When does a Dirac level dive? Critical couplings of a hollow shell of charge in two dimensions

In the continuum in two dimensions (ħ = c = 1, unit mass), the radial Dirac equations are G′ + κG/r = (1 + E − V)F and F′ − κF/r = (1 − E + V)G. Here V = −ζf, with f = 1/3.1 for r < 3.1 and 1/r beyond. For κ = −1/2, 1/2 and −3/2, bound the ζ at which the lowest level reaches the lower continuum, E = −1. Errors are relative to that ζ.

Bounds are rounded outwards (lower ones down, upper ones up). Errors come from the printed numbers.

At E = −1, eliminating F leaves the form ∫[(G′ + κG/r)²/(ζf) + (2 − ζf)G²] dr, which is positive until the level dives. Completing the square with any y(r) gives ζ ≥ inf L, where L = (2 + y′ − 2κy/r)/((1 + y²)f). Setting the form to zero for a trial G, with averages in G², gives ζ ≤ (1 + √(1 + PK))/P, with P = ⟨f⟩ and K = ⟨(G′/G + κ/r)²/f⟩. From a simple start, and with coefficients from convex optimization, each step adds the term that does best and can be rounded and proved in interval arithmetic, with near ties going to the shorter formula. A few of the others, picked by rank, are compared with it, using unrounded and uncertified optima. The tables give L at a few radii, the lower bound's error, and the time to round and prove it. Errors are measured from the middle of a validated node count's interval.

Take κ = −1/2.
1. With y = 0.08, L = (2 + 0.08/r)/(1.0064f) ≥ 6.24, tightest at r ≈ 3.1.
2. Adding ln(1 + 0.2r) removes 19% of the error. That gain would be 89% as large with e^(−0.2r) and 14% with r/(0.5 + r). The constant drops out. With y = 0.3 ln(1 + 0.2r), y′ + y/r = 0.3(ln(1 + 0.2r)/r + 1/(5 + r)) and L ≥ 6.32, tightest at r ≈ 3.1.
3. Adding r/(25 + r²) removes 45% of the error. That gain would be 54% as large with r e^(−0.2r) and under 1% with e^(−r). With y = 1.6 ln(1 + 0.2r) − 6.2r/(25 + r²), y′ + y/r = 1.6(ln(1 + 0.2r)/r + 1/(5 + r)) − 310/(25 + r²)² and L ≥ 6.47, tightest at r ≈ 1.2 and 3.1.
A node count gives 6.6552 < ζ < 6.6553.
step | L(0.2) | L(0.92) | L(1.9) | L(2.9) | L(4) | error | time
1 | 7.39 | 6.43 | 6.29 | 6.25 | 8.03 | 6.2% | 8 ms
2 | 6.56 | 6.51 | 6.43 | 6.34 | 8.06 | 5.0% | 20 ms
3 | 6.59 | 6.49 | 6.52 | 6.51 | 8.01 | 2.8% | 60 ms
G = √r e^(−0.55r) has P ≈ 0.311922 and K = ⟨0.55²/f⟩ ≈ 0.986907, so ζ ≤ 6.88 (3.4%). G = √r e^(−0.12r²) has P ≈ 0.318001 and K = ⟨(0.24r)²/f⟩ ≈ 0.801725, so ζ ≤ 6.668 (0.19%).

Take κ = 1/2.
1. With y = −0.08, L = (2 + 0.08/r)/(1.0064f) ≥ 6.24, tightest at r ≈ 3.1.
2. Adding r/√(100 + r²) removes 62% of the error. That gain would be 99% as large with e^(−0.1r). With y = −0.8 + 3r/√(100 + r²), y′ − y/r = 0.8/r − 3r²/(100 + r²)^(3/2) and L ≥ 6.86, tightest at r ≈ 1.2 and 3.1.
A node count gives 7.2377 < ζ < 7.2378.
step | L(0.5) | L(1.4) | L(2.4) | L(3.3) | L(5) | error | time
1 | 6.65 | 6.34 | 6.26 | 6.64 | 10.02 | 14% | 7 ms
2 | 7.84 | 6.93 | 7.11 | 7.17 | 8.14 | 5.2% | 60 ms
G = r^(3/2) e^(−0.79r) has P ≈ 0.302690 and K = ⟨(2/r − 0.79)²/f⟩ ≈ 1.97760, so ζ ≤ 7.49 (3.5%). G = r^(3/2) e^(−0.14r²) has P ≈ 0.310244 and K = ⟨(2/r − 0.28r)²/f⟩ ≈ 1.81719, so ζ ≤ 7.254 (0.22%).

Take κ = −3/2.
1. With y = 0.2, L = (2 + 0.6/r)/(1.04f) ≥ 6.53, tightest at r ≈ 3.1.
2. Adding r e^(−0.5r) removes 46% of the error. That gain would be 83% as large with r/(4 + r²). With y = 1.3 − 1.42r e^(−0.5r), y′ + 3y/r = 3.9/r + 0.71(r − 8)e^(−0.5r) and L ≥ 6.88, tightest at r ≈ 1.7 and 3.1.
3. Adding r/√(1 + r²) removes 37% of the error. That gain would be 89% as large with r/(0.04 + r²). With y = 0.02 − 1.8r e^(−0.5r) + 1.66r/√(1 + r²), y′ + 3y/r = 0.06/r + 0.9(r − 8)e^(−0.5r) + 1.66(4 + 3r²)/(1 + r²)^(3/2) and L ≥ 7.03, tightest at r ≈ 3.1.
A node count gives 7.2853 < ζ < 7.2854.
step | L(0.8) | L(1.6) | L(2.5) | L(3.3) | L(5) | error | time
1 | 8.20 | 7.08 | 6.68 | 6.92 | 10.19 | 10% | 10 ms
2 | 8.29 | 6.89 | 7.01 | 7.23 | 8.60 | 5.6% | 60 ms
3 | 7.41 | 7.11 | 7.33 | 7.28 | 7.61 | 3.5% | 0.2 s
G = r^(3/2) e^(−0.81r) has P ≈ 0.304398 and K = ⟨0.81²/f⟩ ≈ 2.20848, so ζ ≤ 7.54 (3.5%). G = r^(3/2) e^(−0.15r²) has P ≈ 0.312458 and K = ⟨(0.3r)²/f⟩ ≈ 2.05586, so ζ ≤ 7.302 (0.23%).

The local and trial bounds alone prove that κ = −1/2 dives before κ = 1/2, and fail to prove that κ = 1/2 dives before κ = −3/2.